A lower bound worked in full for H₂NCl⁺ with N–Cl at 2.3 Å, (3e, 3o)

The model geometry is planar C2v, with these bond lengths in Å: N–Cl 1.60; each N–H 1.03. Angle: H1–N–H2 121°. From there N–Cl is set to 2.3 Å, the pieces moving rigidly. H is the Coulomb Hamiltonian of 3 electrons in the 3 natural orbitals of a ²B₁ CASSCF/cc-pVDZ solution, with 11 inner orbitals (6 a₁, 2 b₁, 3 b₂) kept full.

Orbitals (C2v labels; main atomic weights):
1 (a₁): σ(N–Cl); N 2p 50%, Cl 3p 38%
2 (b₁): N 2pπ
3 (a₁): σ*(N–Cl); Cl 3p 61%, N 2p 30%

With E_pq = Σ_σ a†_pσ a_qσ, and leaving out the constant energy of the nuclei and inner orbitals, H = Σ h_pq E_pq + ½ Σ (pq|rs)(E_pq E_rs − δ_qr E_ps). The integrals below, rounded to whole millihartrees (mEh), define this finite model, whose lower bounds say nothing about the continuum. Those not related to them by permutation symmetry are zero.
h₁₁ = −1774, h₂₂ = −1815, h₃₃ = −1462, h₁₃ = 316
(11|11) = 490, (22|22) = 717, (33|33) = 490, (11|22) = 477, (11|33) = 472, (22|33) = 432
(12|12) = 30, (13|13) = 186, (23|23) = 24
(11|13) = −94, (12|23) = −26, (13|22) = −207, (13|33) = −38

Enclose its lowest doublet energy E by a trial state and a certificate short enough to check.

Energy bounds are rounded outwards (lower ones down, upper ones up), and floors on eigenvalues and the certificate's constant are rounded down. Gaps come from the printed energies.

The determinant Φ with occupations |210⟩ has E₀ = 2h₁₁ + h₂₂ + (11|11) + 2(11|22) − (12|12) = −3949. These orthogonal functions have its spin:
E₃₁²Φ/2, with coupling to Φ (13|13) = 186, lies −2h₁₁ + 2h₃₃ − (11|11) + (33|33) − 2(11|22) + 2(22|33) + (12|12) − (23|23) = 540 above it
E₂₁E₃₂Φ, with squared norm 2 and coupling to Φ −h₁₃ − (11|13) + 2(12|23) − (13|22) = −67
On Φ and these, H − E₀ has the lower triangle [0; 186, 540; −67, −45, 408]. The coefficients 1, −0.3, 0.1 give E ≤ −3949 − 69.62/1.11 ≤ −4011.72. Full CI, which is numerically exact, gives E ≤ −4015.421, so the correlation energy E₀ − E is 66.421 mEh.

On 3 electrons, H is a sum over pairs of K = (h + h′)/2 + v, where h and h′ act on the pair's two electrons and v is their repulsion. A doublet has on average 1.5 singlet and 1.5 triplet pairs. Each costs at least K's lowest eigenvalue for its spin (the D condition). The normalized pair 11 has 2×(−1774)/2 + 490 = −1284.0, and 12 has (−1774 − 1815)/2 + 477 ± 30. Here are K's blocks, as rounded lower triangles, each with a floor on its eigenvalues that was proved by exact elimination.
Singlet 11, 13, 22, 33: [−1284.0; 90.5, −960.0; 30.0, −36.8, −1098.0; 186.0, 169.7, 24.0, −972.0] ≥ −1372.4
Singlet 12, 23: [−1287.5; −75.0, −1182.5] ≥ −1326.6
Triplet 12, 23: [−1347.5; 23.0, −1230.5] ≥ −1351.9
Triplet 13: −1332.0
So E ≥ −1.5×1372.4 − 1.5×1351.9 ≥ −4086.5, a gap of 107% of the correlation energy.

Holes give the Q condition. The full shell has the Fock elements F₁₁ = −1774 + 490 + 2×477 − 30 + 2×472 − 186 = 398, F₂₂ = −1815 + 717 + 2×477 − 30 + 2×432 − 24 = 666, F₃₃ = −1462 + 490 + 2×472 − 186 + 2×432 − 24 = 626 and F₁₃ = −204, and the energy tr(h + F) = −3361. Its 3 holes have −F for h and the same repulsion, and form 1.5 singlet and 1.5 triplet pairs.
Singlet 11, 13, 22, 33: [92.0; 11.3, 146.0; 30.0, −36.8, 51.0; 186.0, 90.5, 24.0, −136.0] ≥ −254.6
Singlet 12, 23: [−25.0; −131.0, −190.0] ≥ −262.4
Triplet 12, 23: [−85.0; 79.0, −238.0] ≥ −271.5
Triplet 13: −226.0
So E ≥ −3361 − 1.5×262.4 − 1.5×271.5 ≥ −4161.9, a gap of 221%.

Subtracting squares first does better. Let γ_pq = ⟨E_pq⟩ and Γ_pq,rs = Σ_στ ⟨a†_pσ a†_qτ a_sτ a_rσ⟩ = Γ_qp,sr = Γ_rs,pq in a real state, so that ⟨H⟩ = Σ h_pq γ_pq + ½ Σ (pr|qs) Γ_pq,rs. ‖B‖² is ⟨B†B⟩ summed over any spin components, P†_pq = a†_p↑a†_q↓ + a†_q↑a†_p↓ (one term if p = q), and σ_pq = a†_p σ a_q with Pauli's matrices.
s₁ = ‖σ₁₃ − 0.32σ₃₁ + 0.14σ₂₂‖² = 0.3072γ₁₁ + 0.0588γ₂₂ + 3γ₃₃ − 2.2048Γ₁₃,₁₃ − 1.1024Γ₁₃,₃₁ − 0.0588Γ₂₂,₂₂ + 1.92Γ₁₁,₃₃ − 0.3808Γ₁₂,₂₃ − 0.1904Γ₁₂,₃₂
s₂ = ‖E₁₃ − 0.67E₂₂ + 0.34E₃₁ + 0.66‖² = 0.4356 + 0.1156γ₁₁ − 0.4355γ₂₂ + γ₃₃ + 1.7688γ₁₃ + 1.1156Γ₁₃,₃₁ + 0.4489Γ₂₂,₂₂ + 0.68Γ₁₁,₃₃ − 1.7956Γ₁₂,₃₂
s₃ = ‖P†₁₂ − 0.35P†₂₃‖² = 2.245 − γ₁₁ − 1.1225γ₂₂ − 0.1225γ₃₃ + 0.7γ₁₃ + Γ₁₂,₁₂ + Γ₁₂,₂₁ + 0.1225Γ₂₃,₂₃ + 0.1225Γ₂₃,₃₂ − 0.7Γ₁₂,₂₃ − 0.7Γ₁₂,₃₂
s₄ = ‖P†₂₂ + 0.79P†₁₁ + 0.27P†₃₃‖² = 1.697 − 0.6241γ₁₁ − γ₂₂ − 0.0729γ₃₃ + 0.31205Γ₁₁,₁₁ + 0.5Γ₂₂,₂₂ + 0.03645Γ₃₃,₃₃ + 0.79Γ₁₁,₂₂ + 0.2133Γ₁₁,₃₃ + 0.27Γ₂₂,₃₃

In ⟨H⟩ − 49.6s₁ − 71s₂ − 26.4s₃ − 26.4s₄, these coefficients change:
constant: −0.4356×71 − 2.245×26.4 − 1.697×26.4 ≥ −135
γ₁₁: −1774 − 0.3072×49.6 − 0.1156×71 + 26.4 + 0.6241×26.4 ≈ −1754.57
γ₂₂: −1815 − 0.0588×49.6 + 0.4355×71 + 1.1225×26.4 + 26.4 ≈ −1730.96
γ₃₃: −1462 − 3×49.6 − 71 + 0.1225×26.4 + 0.0729×26.4 ≈ −1676.64
γ₁₃: 632 − 1.7688×71 − 0.7×26.4 ≈ 487.94
Γ₁₁,₁₁: 245 − 0.31205×26.4 ≈ 236.76
Γ₁₂,₁₂: 477 − 26.4 = 450.6
Γ₁₂,₂₁: 30 − 26.4 = 3.6
Γ₁₃,₁₃: 472 + 2.2048×49.6 ≈ 581.36
Γ₁₃,₃₁: 186 + 1.1024×49.6 − 1.1156×71 ≈ 161.47
Γ₂₂,₂₂: 358.5 + 0.0588×49.6 − 0.4489×71 − 0.5×26.4 ≈ 316.34
Γ₂₃,₂₃: 432 − 0.1225×26.4 ≈ 428.77
Γ₂₃,₃₂: 24 − 0.1225×26.4 ≈ 20.77
Γ₃₃,₃₃: 245 − 0.03645×26.4 ≈ 244.04
Γ₁₁,₂₂: 30 − 0.79×26.4 ≈ 9.14
Γ₁₁,₃₃: 186 − 1.92×49.6 − 0.68×71 − 0.2133×26.4 ≈ 36.86
Γ₁₂,₂₃: −52 + 0.3808×49.6 + 0.7×26.4 ≈ −14.63
Γ₁₂,₃₂: −414 + 0.1904×49.6 + 1.7956×71 + 0.7×26.4 ≈ −258.59
Γ₂₂,₃₃: 24 − 0.27×26.4 ≈ 16.87
Sharing each, unrounded, among its equal moments gives new integrals, and a new K.
Singlet 11, 13, 22, 33: [−1281.04; 39.58, −972.78; 9.14, −36.77, −1098.27; 36.86, 118.77, 16.87, −1188.57] ≥ −1294.00
Singlet 12, 23: [−1288.57; −14.63, −1254.27] ≥ −1293.97
Triplet 12, 23: [−1295.77; −0.01, −1295.80] ≥ −1295.81
Triplet 13: at least −1295.72
So E ≥ −135 − 1.5×1294.00 − 1.5×1295.81 ≥ −4019.72, a gap of 6.5%, and with the short trial state −4019.72 ≤ E ≤ −4011.72.

What each square buys, with the weights optimized afresh each time:
square | E ≥ with those up to it | E ≥ with all but it
s₁ | −4064.1 | −4041.2
s₂ | −4034.7 | −4062.3
s₃ | −4024.4 | −4034.7
s₄ | −4019.7 | −4024.4

A semidefinite program over all squares of aa, a†a† and a†a (DQG) certifies −4019.03 (a gap of 5.4%, in 0.02 s). Adding T1 and T2′, the sums of two squares of cubic operators whose three-electron terms cancel, gives −4015.422 (exact but for rounding).